Bounds on the magnetization curve of the spin-1 Heisenberg antiferromagnet on the J₁–J₂ body-centred cubic lattice, J = (1, 1/2)

Spins 1 sit on the infinite J₁–J₂ body-centred cubic lattice. Its 3D cell has one site (A), and A(1,0,0) is A shifted by (1,0,0) cells. Each cell's seven bonds form two symmetry classes:
class 1, J₁ = 1: A–A(1,0,0), A–A(0,1,0), A–A(0,0,1), A–A(1,1,1) (first neighbours, making a connected net)
class 2, J₂ = 1/2: A–A(1,1,0), A–A(1,0,1), A–A(0,1,1) (second neighbours, making separate nets)
H = Σ J Sᵢ·Sⱼ − h Σ Sᶻᵢ counts each bond once, with ħ = 1. Bound the ground-state energy per site e at every h ≥ 0, and the field h* at which all spins become polarized.

Decimal bounds and ranges are rounded outwards (lower ends down, upper ends up). Gaps come from the rounded bounds.

Let c₁, c₂ be the mean of ⟨S·S⟩ over each class, and m that of ⟨Sᶻ⟩. Then e = 4c₁ + (3/2)c₂ − hm. A piece with total spin T has Tᶻ ≤ T, so any rising line under its levels, plotted against T, is an operator inequality in Tᶻ. Averaged over the piece's symmetry copies, it holds for these means in any state. S₁, S₂, … are a piece's spins as listed, and a sum of spins shares its letter with its quantum number.

The bond A–A(1,0,0) has levels −2, −1, 1 at T = 0, 1, 2, so c₁ ≥ max[−2, 2m − 2, 4m − 3].
The bond A–A(1,1,0) likewise gives c₂ ≥ max[−2, 2m − 2, 4m − 3].
(a) On the tetrahedron {A, A(1,0,0), A(0,0,−1), A(0,−1,−1)}, T = S₁+S₂+S₃+S₄ gives S₁·S₂ + S₁·S₃ + S₁·S₄ + S₂·S₃ + S₂·S₄ + S₃·S₄ = (1/2)T(T+1) − 4. Its lowest level for each T is −4, −3, −1, 2, 6 at T = 0, 1, 2, 3, 4, and Tᶻ averages to 4m. So
  4c₁ + 2c₂ ≥ max[−4, 4m − 4, 8m − 5, 12m − 7, 16m − 10].

Minimizing e under these, with c₁ ≤ 1, c₂ ≤ 1 and |m| ≤ 1, gives a broken line:
h | optimal c₁, c₂ | optimal m | e ≥
0 to 4 | −3/2, 1 | 0 | −9/2
4 to 8 | −5/4, 1 | 1/4 | −7/2 − (1/4)h
8 to 12 | −3/4, 1 | 1/2 | −3/2 − (1/2)h
12 to 16 | 0, 1 | 3/4 | 3/2 − (3/4)h
above 16 | 1, 1 | 1 | 11/2 − h
As e is concave in h, and its slope is at least −1, only the corners need proof, each by a positive combination of the inequalities:
  h = 0: e = (1/2)(−c₂) + 2(2c₁ + c₂) ≥ −1/2 − 4 = −9/2
  h = 4: e = (1/2)(−c₂) + 2(2c₁ + c₂ − 2m) ≥ −1/2 − 4 = −9/2
  h = 8: e = (1/2)(−c₂) + 2(2c₁ + c₂ − 4m) ≥ −1/2 − 5 = −11/2
  h = 12: e = (1/2)(−c₂) + 2(2c₁ + c₂ − 6m) ≥ −1/2 − 7 = −15/2
  h = 16: e = (c₁ − 4m) + (3/2)(2c₁ + c₂ − 8m) ≥ −3 − 15/2 = −21/2

Trial states give upper bounds. In the cone state the spins have an azimuth advancing by 180°, 180° and 180° per cell along the axes, and one polar angle θ. So e ≤ −(5/2) sin²θ + (11/2) cos²θ − h cos θ, which is least at cos θ = (1/16)h, up to 1.
State 1 has all spins up: c₁ = 1, c₂ = 1 and m = 1, so e ≤ 11/2 − h.

The pieces are added one at a time below. Gaps are relative to 2.500, the size of the trial energy at h = 0. The last column is what the inequalities allow once e is at most the trial energy, before that is rounded.
h | e ≥ from bonds | with (a) | e ≤ | gap | m over its saturated value
0 | −11.000 | −4.500 | −2.500 (cone) | 80% | ≤ 0.38
2.5 | −11.000 | −4.500 | −2.695 (cone) | 72% | ≤ 0.51
5 | −11.000 | −4.750 | −3.281 (cone) | 59% | ≤ 0.61
7.5 | −11.000 | −5.375 | −4.257 (cone) | 45% | ≤ 0.73
10 | −11.000 | −6.500 | −5.625 (cone) | 35% | 0.18 to 0.82
12.5 | −11.750 | −7.875 | −7.382 (cone) | 20% | 0.41 to 0.90
15 | −13.000 | −9.750 | −9.531 (cone) | 8.8% | 0.67 to 0.97

Above h = 16 the lower bound equals the polarized state's energy, so h* ≤ 16. The cone is lower than that state up to h = 16. So h* = 16 exactly.